The mean radius and kinetic energy of a donor with a central-cell attraction, for l = 0

One particle moves in the 3D continuum with H = −½∇² + V, where V = −1/r − exp(−r)/(4r). Its lowest state with angular momentum l = 0 is ψ, with energy E₀. Enclose the mean radius ⟨r⟩ and the kinetic energy ⟨T⟩, using trial functions that are exp(−κr) times a polynomial of n terms. Bounds are rounded outwards. Widths are taken from the printed bounds; other table entries, intermediate steps and diagnostics use unrounded values.

The bound τ is rounded up, except where it multiplies another number. The table's energies E and the margin after “within” are rounded up too.

The exponential is at most 1, so V ≥ −5/(4r), and the second l = 0 level is at least that Coulomb problem's, β = −25/128.

Take the radial trial function φ = (1 + r/50)g, with g = exp(−5r/4). Averages over the density g²r² are [rᵏ exp(−μr)] = (125/16)(k + 2)!/(5/2 + μ)^(k + 3). Hφ = hg, with h = 23/(100r) − 601/800 − r/64 + (−1/(4r) − 1/200) exp(−r). The squared norm is 1 + 6/125 + 12/15625 = 16387/15625, while [(1 + r/50)h] ≈ 23/80 − 0.7466500 − 1839/50000 − 3/5000 − 125/784 − 5/1372 − 3/96040 ≈ −0.659644 and [h²] ≈ 0.415676. So E ≈ −0.62897, which before rounding leaves the variance σ² ≈ 0.00074320. By Temple and Eckart, φ's angle to ψ has tan θ ≤ τ = σ/(β − E) = 0.027262/0.43366 ≈ 0.0629.

A small angle alone does not bound an unbounded A. But expanding ⟨ψ|A|φ⟩ about either state shows that their means differ by at most τ(Δ + Δ_ψ), where Δ and Δ_ψ are the standard deviations of A in φ and ψ. For A = r, φ has ⟨A⟩ = 19974/16387 ≈ 1.219 and ⟨A²⟩ = 23184/11705, so Δ = 0.7036. The gap limits ψ's spread: Aψ's excited part has the energy ½⟨A′²⟩, so Δ_ψ² ≤ ⟨A′²⟩/(2(β − E)) ≤ 1.074². So ⟨A⟩ ≤ 1.219 + 0.06286×(0.7036 + 1.074) ≈ 1.331. From below, A ≥ 0 is enough (Weinhold): ⟨A⟩ ≥ ⟨ψ|A|φ⟩²/1.219 ≥ (1.219 − 0.06286×0.7036)²/(1.219(1 + τ²)) ≈ 1.127.

Take A = T. For l = 0, the kinetic energy T obeys T/2 − 5/(4r) ≥ −25/16, so T ≤ 2(H + 25/16). The error δ = φ − ψ cos θ has ‖δ‖² ≤ τ²/(1 + τ²) = 0.00394 and, by Temple, ⟨δ|H − E₀|δ⟩ = E − E₀ ≤ σ²/(β − E) = 0.001714. So ⟨δ|T|δ⟩ ≤ 2(0.00171 + 0.00394×0.9335) ≈ 0.0108. In φ, ⟨A⟩ = 396975/524384 ≈ 0.7570, and since √⟨A⟩ is a norm, cos θ √⟨A⟩ in ψ is within 0.104 of 0.8701. That gives [0.587, 0.953].

Each row takes the round κ with the least τ, in a range set by a numerical estimate of ⟨r⟩, with round coefficients up to n = 2 and Ritz vectors beyond, all evaluated in exact rationals. The times leave out the search:
n | κ | ms | E | σ | τ | ⟨r⟩ in φ | in ψ | ⟨T⟩ in φ | in ψ
1 | 5/4 | 0.4 | −0.628188 | 0.0371 | 0.0857 | 1.200 | [1.07, 1.36] | 0.7812 | [0.55, 1.06]
2 | 5/4 | 1 | −0.628970 | 0.0273 | 0.0629 | 1.219 | [1.12, 1.34] | 0.7570 | [0.587, 0.953]
3 | 4/3 | 2 | −0.629677 | 0.00289 | 0.00666 | 1.264 | [1.254, 1.277] | 0.7171 | [0.698, 0.736]
4 | no smaller τ found | – | – | – | – | – | – | – | –
6 | 7/5 | 5 | −0.629677 | 0.000221 | 0.000510 | 1.2646 | [1.2638, 1.2655] | 0.7171 | [0.7156, 0.7186]
8 | 3/2 | 8 | −0.629677 | 1.67×10⁻⁵ | 3.86×10⁻⁵ | 1.26456 | [1.26450, 1.26463] | 0.71710 | [0.71698, 0.71721]
12 | 8/5 | 14 | −0.629677 | 1.33×10⁻⁷ | 3.07×10⁻⁷ | 1.2645599 | [1.2645594, 1.2645605] | 0.7170963 | [0.7170954, 0.7170972]

The last intervals are 8.7×10⁻⁵% and 0.00025% of their middles wide. Finite differences (uncertified) give ⟨r⟩ = 1.265 and ⟨T⟩ = 0.7171, and the rest of the spectrum from −0.137, so β keeps 88% of the gap. The worked φ's true tan θ is 0.033, against 0.063. For ⟨r⟩, the true Δ_ψ is 0.741, against the last row's bound of 1.08.